Kerr modes with frequency doubling on an open chain of four sites

The a are boson annihilation operators, with no limit on the numbers n = a†a. Enclose the lowest eigenvalue E₀ of
  (a) H = 2a₁†a₁ − 2a₂†a₂ − 2a₃†a₃ + 2a₄†a₄ + a₁†²a₁² + 2a₂†²a₂² + 2a₃†²a₃² + a₄†²a₄² − (8a₁ + 8a₂ + 8a₃ + 8a₄ + a₂†²a₁ + 2a₃†²a₂ + a₄†²a₃ + h.c.)
  (b) H = 2a₁†a₁ − 4a₂†a₂ − 4a₃†a₃ + 2a₄†a₄ + a₁†²a₁² + a₂†²a₂² + a₃†²a₃² + a₄†²a₄² − (4a₁ + 6a₂ + 6a₃ + 4a₄ + a₂†²a₁ + 3a₃†²a₂ + a₄†²a₃ + h.c.)
  (c) H = 2a₁†a₁ + 2a₂†a₂ − 8a₃†a₃ + 2a₄†a₄ + a₁†²a₁² + 2a₂†²a₂² + 2a₃†²a₃² + 2a₄†²a₄² − (2a₁ + 2a₂ + 2a₃ + 2a₄ + 4a₂†²a₁ + 6a₃†²a₂ + 4a₄†²a₃ + h.c.)
  (d) H = −8a₁†a₁ − 8a₂†a₂ − 8a₃†a₃ − 8a₄†a₄ + a₁†²a₁² + 2a₂†²a₂² + 2a₃†²a₃² + a₄†²a₄² − (3a₁ + 3a₂ + 3a₃ + 3a₄ + 2a₂†²a₁ + 2a₃†²a₂ + 2a₄†²a₃ + h.c.)

Bounds are rounded outwards (lower ones down, upper ones up). Percentages come from the rounded numbers as printed.

(a) With |A|² = A†A, put each term that changes the n's into a square:
  (1/2)|2a₁ − a₂²|² = 2a₁†a₁ + (1/2)a₂†²a₂² − (a₂†²a₁ + h.c.)
  |2a₂ − a₃²|² = 4a₂†a₂ + a₃†²a₃² − (2a₃†²a₂ + h.c.)
  (1/6)|3a₃ − 2a₄²|² = (3/2)a₃†a₃ + (2/3)a₄†²a₄² − (a₄†²a₃ + h.c.)
  (8/15)|−5 + 3a₁|² = 40/3 + (24/5)a₁†a₁ − (8a₁ + h.c.)
  4|−2 + a₂|² = 16 + 4a₂†a₂ − (8a₂ + h.c.)
  4|−2 + a₃|² = 16 + 4a₃†a₃ − (8a₃ + h.c.)
  4|−2 + a₄|² = 16 + 4a₄†a₄ − (8a₄ + h.c.)
Since a†²a² = n(n − 1), what is left is −184/3 and a function of each whole number n:
  n₁(n₁ − 1) − (24/5)n₁ ≥ −42/5, at n₁ = 3
  (3/2)n₂(n₂ − 1) − 10n₂ ≥ −22, at n₂ = 4
  n₃(n₃ − 1) − (15/2)n₃ ≥ −18, at n₃ = 4
  (1/3)n₄(n₄ − 1) − 2n₄ ≥ −4, at n₄ = 3
The squares are nonnegative, so adding all this gives E₀ ≥ −1706/15 ≥ −113.7334.

For an upper bound, take coherent states with α = (1.6, 1.8, 2, 1.8), which replace each a and a† by its α. Then ⟨H⟩ = 2·2.56 − 2·3.24 − 2·4 + 2·3.24 + 6.5536 + 2·10.4976 + 2·16 + 10.4976 − 16·1.6 − 16·1.8 − 16·2 − 16·1.8 − 2·5.184 − 4·7.2 − 2·6.48 = −100.1616.

Hence −113.7334 ≤ E₀ ≤ −100.1616, a gap of 14% of the trial energy's depth below the vacuum (at 0).

(b) Take
  (1/6)|6a₁ − a₂²|² = 6a₁†a₁ + (1/6)a₂†²a₂² − (a₂†²a₁ + h.c.)
  (3/4)|4a₂ − a₃²|² = 12a₂†a₂ + (3/4)a₃†²a₃² − (3a₃†²a₂ + h.c.)
  |a₃ − a₄²|² = a₃†a₃ + a₄†²a₄² − (a₄†²a₃ + h.c.)
  2|−2 + a₁|² = 8 + 2a₁†a₁ − (4a₁ + h.c.)
  2|−3 + a₂|² = 18 + 2a₂†a₂ − (6a₂ + h.c.)
  (3/2)|−4 + a₃|² = 24 + (3/2)a₃†a₃ − (6a₃ + h.c.)
  2|−2 + a₄|² = 8 + 2a₄†a₄ − (4a₄ + h.c.)
What is left is −58 and
  n₁(n₁ − 1) − 6n₁ ≥ −12, at n₁ = 3
  (5/6)n₂(n₂ − 1) − 18n₂ ≥ −319/3, at n₂ = 11
  (1/4)n₃(n₃ − 1) − (13/2)n₃ ≥ −91/2, at n₃ = 13
  nothing on site 4
So E₀ ≥ −1331/6 ≥ −221.8334.

For an upper bound, take coherent states with α = (1.8, 3.2, 3.6, 2). Then ⟨H⟩ = 2·3.24 − 4·10.24 − 4·12.96 + 2·4 + 10.4976 + 104.8576 + 167.9616 + 16 − 8·1.8 − 12·3.2 − 12·3.6 − 8·2 − 2·18.432 − 6·41.472 − 2·14.4 = −205.4992.

Hence −221.8334 ≤ E₀ ≤ −205.4992, a gap of 7.9% of the trial energy's depth below the vacuum (at 0).

(c) Take
  |4a₁ − a₂²|² = 16a₁†a₁ + a₂†²a₂² − (4a₂†²a₁ + h.c.)
  (3/2)|4a₂ − a₃²|² = 24a₂†a₂ + (3/2)a₃†²a₃² − (6a₃†²a₂ + h.c.)
  2|2a₃ − a₄²|² = 8a₃†a₃ + 2a₄†²a₄² − (4a₄†²a₃ + h.c.)
  (2/3)|−3 + a₁|² = 6 + (2/3)a₁†a₁ − (2a₁ + h.c.)
  (2/3)|−3 + a₂|² = 6 + (2/3)a₂†a₂ − (2a₂ + h.c.)
  (1/2)|−4 + a₃|² = 8 + (1/2)a₃†a₃ − (2a₃ + h.c.)
  2|−1 + a₄|² = 2 + 2a₄†a₄ − (2a₄ + h.c.)
What is left is −22 and
  n₁(n₁ − 1) − (44/3)n₁ ≥ −184/3, at n₁ = 8
  n₂(n₂ − 1) − (68/3)n₂ ≥ −140, at n₂ = 12
  (1/2)n₃(n₃ − 1) − (33/2)n₃ ≥ −289/2, at n₃ = 17
  nothing on site 4
So E₀ ≥ −2207/6 ≥ −367.8334.

For an upper bound, take coherent states with α = (2.8, 3.4, 3.8, 2.6). Then ⟨H⟩ = 2·7.84 + 2·11.56 − 8·14.44 + 2·6.76 + 61.4656 + 2·133.6336 + 2·208.5136 + 2·45.6976 − 4·2.8 − 4·3.4 − 4·3.8 − 4·2.6 − 8·32.368 − 12·49.096 − 8·25.688 = −330.0448.

Hence −367.8334 ≤ E₀ ≤ −330.0448, a gap of 11% of the trial energy's depth below the vacuum (at 0).

(d) Take
  |2a₁ − a₂²|² = 4a₁†a₁ + a₂†²a₂² − (2a₂†²a₁ + h.c.)
  (2/3)|3a₂ − a₃²|² = 6a₂†a₂ + (2/3)a₃†²a₃² − (2a₃†²a₂ + h.c.)
  (1/2)|4a₃ − a₄²|² = 8a₃†a₃ + (1/2)a₄†²a₄² − (2a₄†²a₃ + h.c.)
  |−3 + a₁|² = 9 + a₁†a₁ − (3a₁ + h.c.)
  |−3 + a₂|² = 9 + a₂†a₂ − (3a₂ + h.c.)
  |−3 + a₃|² = 9 + a₃†a₃ − (3a₃ + h.c.)
  |−3 + a₄|² = 9 + a₄†a₄ − (3a₄ + h.c.)
What is left is −36 and
  n₁(n₁ − 1) − 13n₁ ≥ −49, at n₁ = 7
  n₂(n₂ − 1) − 15n₂ ≥ −64, at n₂ = 8
  (4/3)n₃(n₃ − 1) − 17n₃ ≥ −63, at n₃ = 7
  (1/2)n₄(n₄ − 1) − 9n₄ ≥ −45, at n₄ = 9
So E₀ ≥ −257.

For an upper bound, take coherent states with α = (2.5, 2.5, 2.5, 3). Then ⟨H⟩ = −8·6.25 − 8·6.25 − 8·6.25 − 8·9 + 39.0625 + 2·39.0625 + 2·39.0625 + 81 − 6·2.5 − 6·2.5 − 6·2.5 − 6·3 − 4·15.625 − 4·15.625 − 4·22.5 = −223.6875.

Hence −257 ≤ E₀ ≤ −223.6875, a gap of 15% of the trial energy's depth below the vacuum (at 0).